Two-electron density-matrix bounds for quintet MnS⁺ at 2.5 Å, (12e, 10o)

The bond is stretched from 2.07 to 2.5 Å. H is the Coulomb Hamiltonian of 12 electrons in the 10 natural orbitals of a ⁵B₁ CASSCF/def2-SVP solution, with 14 inner orbitals (8 a₁, 3 b₁, 3 b₂) kept full. This finite model is defined by its integrals in double precision, and its lower bounds say nothing about the continuum.

Orbitals (C2v labels; main atomic weights):
1 (a₁): S 3sσ
2 (b₂): S 3pπ
3 (a₁): σ; S 3p 71%, Mn 4s 23%
4 (b₁): π; Mn 3d 53%, S 3p 47%
5 (b₂): Mn 3dπ
6 (a₁), 7 (a₂): Mn 3dδ
8 (a₁): Mn 3dσ
9 (b₁): π*; S 3p 53%, Mn 3d 47%
10 (a₁): σ*; Mn 4s 65%, S 3p 27%

The determinant Φ with occupations |2222111100⟩ and unpaired spins up lies at −1546.5926 hartree. E is H's lowest quintet eigenvalue, in millihartree (mEh) from there, and −E will be called the correlation energy. How closely does each positivity condition bound E, and what does it forbid?

Energy bounds are rounded outwards (lower ones down, upper ones up). The gaps and percentages that follow come from the printed numbers, and are rounded down where marked ≥.

⟨H⟩ is linear in the one- and two-electron density matrices (the moments), so its minimum under conditions that every state obeys is a lower bound, here certified in interval arithmetic. The minimizing moments are called the optimum. With annihilators a, occupations n = a†a and their total N, ⟨B†B⟩ ≥ 0 for any linear combination B of monomials aa (D), a†a† (Q) or a†a (G). For aaa (T1) or a†aa (T2), the three-electron terms cancel in ⟨B†B + BB†⟩ ≥ 0. T2′ is ⟨B†B + CC†⟩ ≥ 0, where C is of type a†aa and B adds single annihilators to it. The moments are averaged over the quintet (Ψ's below, too), and obey the sum rules ⟨S²⟩ = 6 and ⟨X(N − 12)⟩ = 0 for X = 1 or a†a. So the 12 electrons form 18 singlet and 48 triplet pairs, and the 8 holes 7 and 21. The 755 distinct moments fill blocks of these sizes.
operators | A₁ | A₂ | B₁ | B₂
D, Q, spin 0 | 22 | 9 | 12 | 12
D, Q, spin 1 | 12 | 9 | 12 | 12
G, spin 0 | 34 | 18 | 24 | 24
G, spin 1 | 34 | 18 | 24 | 24
T1, spin 1/2 | 93 | 73 | 82 | 82
T1, spin 3/2 | 24 | 32 | 32 | 32
T2, spin 1/2 | 284 | 220 | 248 | 248
T2, spin 3/2 | 117 | 105 | 114 | 114

Full CI (2,060 ⁵B₁ functions) gives a state Ψ with the leading weights |2222111100⟩ 0.349, |2221111110⟩ 0.340, |2220111120⟩ 0.210, |2211111111⟩ 0.029, |2212111101⟩ 0.019, |2201111112⟩ 0.014 and occupations 1.999, 1.998, 1.863, 1.149, 1.002, 1.000, 1.000, 1.000, 0.852, 0.139. With such a weight, Φ may lie well above the Hartree–Fock determinant, which would make relative gaps look smaller. Another quintet lies only about 24 mEh higher, so an optimum may resemble a mixture of states more than Ψ. Ψ proves E ≤ −275.265 and is numerically exact, so a lower bound's gap to that is its own slack. Among cheaper upper bounds, CISD (204 functions) gives −256.0, CISDT (842 functions) gives −267.6 and CISDTQ (1,661 functions) gives −275.191, with excitations counted by orbital occupations.

In the ladder, Pauli caps each spin orbital at one electron. An eigenvalue is the least value of a condition's mean square over B with coefficients of norm 1, and the last column has those below −10⁻⁵ of the next two conditions, at each optimum.
conditions | E ≥ | gap | gap over −E | seconds | eigenvalues
D | −14554 | 14278.735 | 5187% | 0.3 | Q −5.0, G −23
D+Pauli | −12214 | 11938.735 | 4337% | 0.4 | Q −1.0, G −8.7
DQ | −3309 | 3033.735 | 1102% | 0.6 | G −2.8, T1 −0.50
DG | −345.4 | 70.135 | 25% | 0.7 | Q −0.30, T1 −0.24
DQG | −290.09 | 14.825 | 5.4% | 1.0 | T1 −0.051, T2 −0.067
DQG+T1 | −282.42 | 7.155 | 2.6% | 1.9 | T2 −0.028, T2′ −0.033
DQG+T2 | −278.06 | 2.795 | 1.0% | 13 | T1 −0.00090, T2′ −0.0078
DQG+T1+T2 | −277.97 | 2.705 | 0.98% | 15 | T2′ −0.0075
DQG+T1+T2′ | −276.332 | 1.067 | 0.39% | 18 | –

D alone lets orbital 1 [S 3sσ] hold 5.44 electrons, and Pauli closes 16% of the D gap.

The D+Pauli optimum violates Q, for example on orbital 7 [Mn 3dδ]. For B = a†₇↑a†₇↓, B†B = (1−n₇↑)(1−n₇↓) = 1 − n₇↑ − n₇↓ + n₇↑n₇↓ has the rounded mean 0.000 in Ψ, but −1.000 in that optimum. In all, Q closes 75% of the D+Pauli gap. Imposing this inequality alone gains next to nothing.

The DQ optimum violates G, for example on orbitals 6 [Mn 3dδ] and 10 [σ*]. For B = a†₁₀↑a₆↑, B†B = n₆↑(1−n₁₀↑) = n₆↑ − n₆↑n₁₀↑ has the mean 0.467 in Ψ, but −0.610 in that optimum. In all, G closes 99.5% of the DQ gap. Imposing this inequality alone gains next to nothing. All of G on these 2 orbitals gains next to nothing.

The DG optimum violates Q, for example on orbital 2 [S 3pπ]. For B = a†₂↑a†₂↓, B†B = (1−n₂↑)(1−n₂↓) = 1 − n₂↑ − n₂↓ + n₂↑n₂↓ has the rounded mean 0.000 in Ψ, but −0.109 in that optimum. In all, Q closes 79% of the DG gap. Imposing this inequality alone gives E ≥ −340.2, or 9.4% of the gain from Q.

The DQG optimum violates T1, for example on orbitals 4 [π] and 9 [π*]. For B = a₉↓a₉↑a₄↑ (braces are anticommutators), {B†, B} = n₄↑n₉↑n₉↓ + (1−n₄↑)(1−n₉↑)(1−n₉↓) = 1 − n₄↑ − n₉↑ − n₉↓ + n₄↑n₉↑ + n₄↑n₉↓ + n₉↑n₉↓ has the rounded mean 0.000 in Ψ, but −0.033 in that optimum. In all, T1 closes 52% of the DQG gap. Imposing this inequality alone gives E ≥ −289.89, or 2.6% of the gain from T1. All of T1 on these 2 orbitals gives E ≥ −289.87, or 2.9% of that gain.

The DQG optimum violates T2, for example on orbitals 8 [Mn 3dσ] and 9 [π*]. For B = a†₉↓a₈↓a₈↑, {B†, B} = n₈↑n₈↓(1−n₉↓) + (1−n₈↑)(1−n₈↓)n₉↓ = n₉↓ + n₈↑n₈↓ − n₈↑n₉↓ − n₈↓n₉↓ has the rounded mean 0.000 in Ψ, but −0.017 in that optimum. In all, T2 closes 81% of the DQG gap. Imposing this inequality alone gives E ≥ −290.05, or 0.3% of the gain from T2. All of T2 on these 2 orbitals gives E ≥ −290.05, or 0.3% of that gain.

The DQG+T1 optimum violates T2, for example on orbitals 2 [S 3pπ] and 7 [Mn 3dδ]. For B = a†₂↓a₇↓a₇↑, {B†, B} = (1−n₂↓)n₇↑n₇↓ + n₂↓(1−n₇↑)(1−n₇↓) = n₂↓ − n₂↓n₇↑ − n₂↓n₇↓ + n₇↑n₇↓ has the rounded mean 0.000 in Ψ, but −0.002 in that optimum. In all, T2 closes 62% of the DQG+T1 gap. Imposing this inequality alone gains next to nothing. All of T2 on these 2 orbitals gains next to nothing.

T2′ closes 61% of the DQG+T1+T2 gap. Its eigenvalue −0.0075 at that optimum belongs to B = 0.76 a₁₀↑ − 0.30 a₃↑ − 0.23 n₁₀↓a₁₀↑ − 0.20 a†₁₀↓a₁₀↑a₃↓ − 0.20 n₃↓a₁₀↑ + …

The optima's moments, here and above, are uncertified. In this selection, n with no arrow counts both spins, and S is an orbital's spin.
rounded mean of | Ψ | DQG+T1+T2′ | DQG+T1 | DQG | DQ
n₁ | 1.999 | 1.999 | 1.998 | 1.998 | 1.372
n₂ | 1.998 | 1.985 | 1.930 | 1.896 | 1.004
n₃ | 1.863 | 1.861 | 1.858 | 1.850 | 1.337
n₄ | 1.149 | 1.172 | 1.233 | 1.289 | 1.357
n₅ | 1.002 | 1.003 | 1.009 | 1.008 | 1.187
n₆ | 1.000 | 1.001 | 1.008 | 1.002 | 1.000
n₇ | 1.000 | 1.001 | 1.008 | 1.003 | 1.000
n₈ | 1.000 | 1.003 | 1.014 | 1.006 | 1.179
n₉ | 0.852 | 0.836 | 0.804 | 0.796 | 1.310
n₁₀ | 0.139 | 0.140 | 0.138 | 0.150 | 1.254
a†₉↑a†₉↓a₄↓a₄↑ | −0.298 | −0.297 | −0.303 | −0.312 | 0.000
a†₁₀↑a†₁₀↓a₃↓a₃↑ | −0.182 | −0.179 | −0.182 | −0.203 | 0.000
a†₁₀↑a†₁₀↓a₁↓a₁↑ | −0.017 | −0.017 | −0.025 | −0.022 | 0.000
S₆·S₇ | 0.250 | 0.250 | 0.244 | 0.248 | 0.000
S₆·S₈ | 0.250 | 0.249 | 0.244 | 0.248 | 0.000

So −276.332 ≤ E ≤ −275.265. CISD provably holds at least 256.0/290.09 ≥ 88.2% of the correlation energy by DQG, and 256.0/276.332 ≥ 92.6% by DQG+T1+T2′.